The anatomy of a DQG certificate for the H₈⁻ cube at 0.8 Å, (9e, 8o)

The 8 protons form a cube with the edge 0.8 Å. H is the Coulomb Hamiltonian of 9 electrons in all 8 orbitals of STO-6G, taken as natural orbitals of the lowest ²B₂g. This finite model is defined by its integrals in double precision, and its lower bounds say nothing about the continuum.

Orbitals (D2h labels; main atomic weights):
1 (ag): σ; H1/H2/H7/H8 1s 52%, H3/H4/H5/H6 1s 48%
2 (b₃u): σ
3 (b₁u): σ; H1/H2/H7/H8 1s 51%, H3/H4/H5/H6 1s 49%
4 (b₂u): σ
5 (b₂g): σ*
6 (ag): σ*; H3/H4/H5/H6 1s 52%, H1/H2/H7/H8 1s 48%
7 (b₃g): σ*
8 (b₁u): σ*; H3/H4/H5/H6 1s 51%, H1/H2/H7/H8 1s 49%

The determinant Φ with occupations |22221000⟩ and unpaired spins up lies at −2.8494 hartree. E is H's lowest doublet eigenvalue, in millihartree (mEh) from there, and −E will be called the correlation energy. Which spin and symmetry blocks of the D, Q and G conditions carry the lower bound, and which squares hold its slack?

Energy bounds are rounded outwards (lower ones down, upper ones up). The gaps and percentages that follow come from the printed numbers, except the channels' shares in Φ and Ψ, which are rounded to add up to 100%.

⟨H⟩ is linear in the one- and two-electron density matrices (the moments), so its minimum under conditions that every state obeys is a lower bound, here certified in interval arithmetic. The minimizing moments are called the optimum. With annihilators a, occupations n = a†a and their total N, ⟨B†B⟩ ≥ 0 for any linear combination B of monomials aa (D), a†a† (Q) or a†a (G). For aaa (T1) or a†aa (T2), the three-electron terms cancel in ⟨B†B + BB†⟩ ≥ 0. T2′ is ⟨B†B + CC†⟩ ≥ 0, where C is of type a†aa and B adds single annihilators to it. The moments are averaged over the doublet (Φ's and Ψ's below, too), and obey the sum rules ⟨S²⟩ = 3/4 and ⟨X(N − 9)⟩ = 0 for X = 1 or a†a. So the 9 electrons form 12 singlet and 24 triplet pairs, and the 7 holes 15/2 and 27/2. The singlet operators are P(p,q) = (a_p↑a_q↓ + a_q↑a_p↓)/√2, P(p,p) = a_p↑a_p↓ and C(p,q) = (a†_p↑a_q↑ + a†_p↓a_q↓)/√2, and the triplets are represented by R(p,q) = a_p↑a_q↑ and M(p,q) = a†_p↑a_q↓. Each condition thus splits into a singlet and a triplet channel, which are matrices with a row for each operator.

Full CI (294 ²B₂g functions) gives a state Ψ with the leading weights |22221000⟩ 0.960, |22111110⟩ 0.0081, |22201020⟩ 0.0057, |21220101⟩ 0.0034, |22121001⟩ 0.0033, |20221200⟩ 0.0033 and occupations 1.995, 1.983, 1.977, 1.972, 1.002, 0.030, 0.029, 0.010. Another doublet has practically the same energy, so an optimum may resemble a mixture of states more than Ψ. Ψ proves E ≤ −80.72 and is numerically exact, so a lower bound's gap to that is its own slack. DQG gives E ≥ −141.8 in 0.09 s, a gap of 61.08 mEh, or 76% of the correlation energy.

The multipliers found write H − L = Σ w B†B, with L the bound and w ≥ 0 in mEh, up to the sum rules and the spin average. So in Φ the squares add up to −L = 141.8 mEh. These are the largest, with the leading terms of each normalized B (all such details are uncertified).
block | terms of B that annihilate Φ | its other terms | w | ⟨B†B⟩ in Φ | product
G singlet B₃u | 0.60 C(2,6) + 0.59 C(3,5) + 0.47 C(5,8) + … | 0.14 C(8,5) + 0.11 C(6,2) + 0.10 C(5,3) | 993 | 0.027 | 26.8
G singlet B₂u | 0.60 C(3,7) − 0.59 C(4,6) − 0.47 C(7,8) + … | 0.11 C(7,3) − 0.10 C(6,4) | 993 | 0.023 | 22.8
G singlet B₁u | 0.59 C(2,5) + 0.59 C(4,7) + 0.47 C(6,8) + … | 0.11 C(5,2) + 0.11 C(7,4) | 993 | 0.017 | 16.9
Q singlet Ag | 0.63 P†(1,1) + 0.44 P†(2,2) + 0.44 P†(3,3) + … | 0.09 P†(6,6) + 0.09 P†(7,7) + 0.07 P†(8,8) | 411 | 0.023 | 9.45
That is 54% of the sum.

In Ψ they add up to the gap, and the bound would be exact if every B annihilated Ψ. These are the largest there.
block | terms of B that annihilate Φ | its other terms | w | ⟨B†B⟩ in Ψ | product
G singlet B₃u | 0.60 C(2,6) + 0.59 C(3,5) + 0.47 C(5,8) + … | 0.14 C(8,5) + 0.11 C(6,2) + 0.10 C(5,3) | 993 | 0.0046 | 4.57
G singlet B₁u | 0.59 C(2,5) + 0.59 C(4,7) + 0.47 C(6,8) + … | 0.11 C(5,2) + 0.11 C(7,4) | 993 | 0.0045 | 4.47
Q triplet B₁u | 0.71 R†(2,5) + 0.71 R†(4,7) + … | none above 0.01 | 897 | 0.0045 | 4.04
Q triplet B₂u | 0.71 R†(4,6) − 0.71 R†(3,7) + … | 0.01 R†(7,8) | 897 | 0.0041 | 3.68
That is 27% of the sum.

Each channel's share of those two sums, over all its squares before rounding, and the bound without it:
channel | rows | in Φ | in Ψ | E ≥ without it | factor on the gap
D singlet | 36 | 10% | 11% | −182.5 | ×1.67
D triplet | 28 | < 1% | < 1% | −141.8 | ×1.00
Q singlet | 36 | 16% | 12% | −152.9 | ×1.18
Q triplet | 28 | < 1% | 22% | −172.8 | ×1.51
G singlet | 64 | 56% | 31% | −321 | ×3.93
G triplet | 64 | 18% | 24% | −160.2 | ×1.30

Without the G singlet, the optimum violates G, for example on orbitals 3, 4 [σ] and 6, 7 [σ*]. Take B₁ = a†₆↑a₄↑, B₂ = a†₃↑a₇↑ and B₃ = a†₃↓a₇↓.
rounded mean of | Ψ | optimum
B₁†B₁ = n₄↑(1−n₆↑) = n₄↑ − n₄↑n₆↑ | 0.977 | 0.774
B₂†B₂ = (1−n₃↑)n₇↑ = n₇↑ − n₃↑n₇↑ | 0.006 | 0.025
B₃†B₃ = (1−n₃↓)n₇↓ = n₇↓ − n₃↓n₇↓ | 0.006 | 0.025
B₁†B₂ = a†₄↑a₆↑a†₃↑a₇↑ = −a†₃↑a†₄↑a₇↑a₆↑ | 0.028 | 0.145
B₁†B₃ = a†₄↑a₆↑a†₃↓a₇↓ = −a†₃↓a†₄↑a₇↓a₆↑ | 0.051 | 0.127
B₂†B₃ = a†₇↑a₃↑a†₃↓a₇↓ = −a†₃↓a†₇↑a₇↓a₃↑ | 0.003 | −0.009
For B = B₁ − 2B₂ − 2B₃, the last column gives ⟨B†B⟩ = 0.774 + 4×0.025 + 4×0.025 − 4×0.145 − 4×0.127 − 8×0.009 = −0.186, against 0.733 in Ψ.

Without the D singlet, the optimum violates D, for example on orbital 5 [σ*]. For B = a₅↓a₅↑, B†B = n₅↑n₅↓ has the mean 0.006 in Ψ, but −0.079 in that optimum.

Without the Q triplet, the optimum violates Q, for example on orbitals 2 [σ] and 5 [σ*]. For B = a†₂↑a†₅↑, B†B = (1−n₂↑)(1−n₅↑) = 1 − n₂↑ − n₅↑ + n₂↑n₅↑ has the mean 0.004 in Ψ, but −0.009 in that optimum.

Without the G triplet, the optimum violates G, for example on orbitals 7, 8 [σ*]. For B = a†₇↑a₈↓, B†B = (1−n₇↑)n₈↓ = n₈↓ − n₇↑n₈↓ has the mean 0.005 in Ψ, but −0.005 in that optimum.

Without the Q singlet, the optimum violates Q, for example on orbitals 3 [σ] and 5, 7 [σ*]. Take B₁ = a†₅↑a†₅↓, B₂ = a†₇↑a†₇↓ and B₃ = a†₃↑a†₃↓.
rounded mean of | Ψ | optimum
B₁†B₁ = (1−n₅↑)(1−n₅↓) = 1 − n₅↑ − n₅↓ + n₅↑n₅↓ | 0.004 | 0.653
B₂†B₂ = (1−n₇↑)(1−n₇↓) = 1 − n₇↑ − n₇↓ + n₇↑n₇↓ | 0.980 | 0.653
B₃†B₃ = (1−n₃↑)(1−n₃↓) = 1 − n₃↑ − n₃↓ + n₃↑n₃↓ | 0.003 | 0.008
B₁†B₂ = a₅↓a₅↑a†₇↑a†₇↓ = a†₇↑a†₇↓a₅↓a₅↑ | 0.000 | 0.014
B₁†B₃ = a₅↓a₅↑a†₃↑a†₃↓ = a†₃↑a†₃↓a₅↓a₅↑ | 0.000 | −0.087
B₂†B₃ = a₇↓a₇↑a†₃↑a†₃↓ = a†₃↑a†₃↓a₇↓a₇↑ | −0.051 | −0.087
For B = B₁ + B₂ + 6B₃, the last column gives ⟨B†B⟩ = 0.653 + 0.653 + 36×0.008 + 2×0.014 − 12×0.087 − 12×0.087 = −0.466, against 0.480 in Ψ.

Dropping a single symmetry block of G gives these lower bounds, and factors on the gap.
symmetry | rows | singlet | triplet
Ag | 12 | −146.7 (×1.08) | −148.3 (×1.11)
B₁g | 4 | −141.8 (×1.00) | −141.8 (×1.00)
B₂g | 8 | −143.8 (×1.03) | −143.9 (×1.03)
B₃g | 8 | −143.8 (×1.03) | −143.9 (×1.03)
Au | 4 | −141.8 (×1.00) | −141.8 (×1.00)
B₁u | 12 | −233.0 (×2.49) | −152.3 (×1.17)
B₂u | 8 | −192.4 (×1.83) | −146.8 (×1.08)
B₃u | 8 | −192.4 (×1.83) | −146.8 (×1.08)

Adding three-index channels to DQG, one at a time:
added | rows | E ≥ | gap closed | seconds
T1 doublet | 168 | −117.1 | 40% | 0.1
T1 quartet | 56 | −134.9 | 11% | 0.1
T2′ doublet | 520 | −87.37 | 89% | 0.5
T2′ quartet | 224 | −121.6 | 33% | 0.2
all four | 968 | −85.40 | 92% | 0.7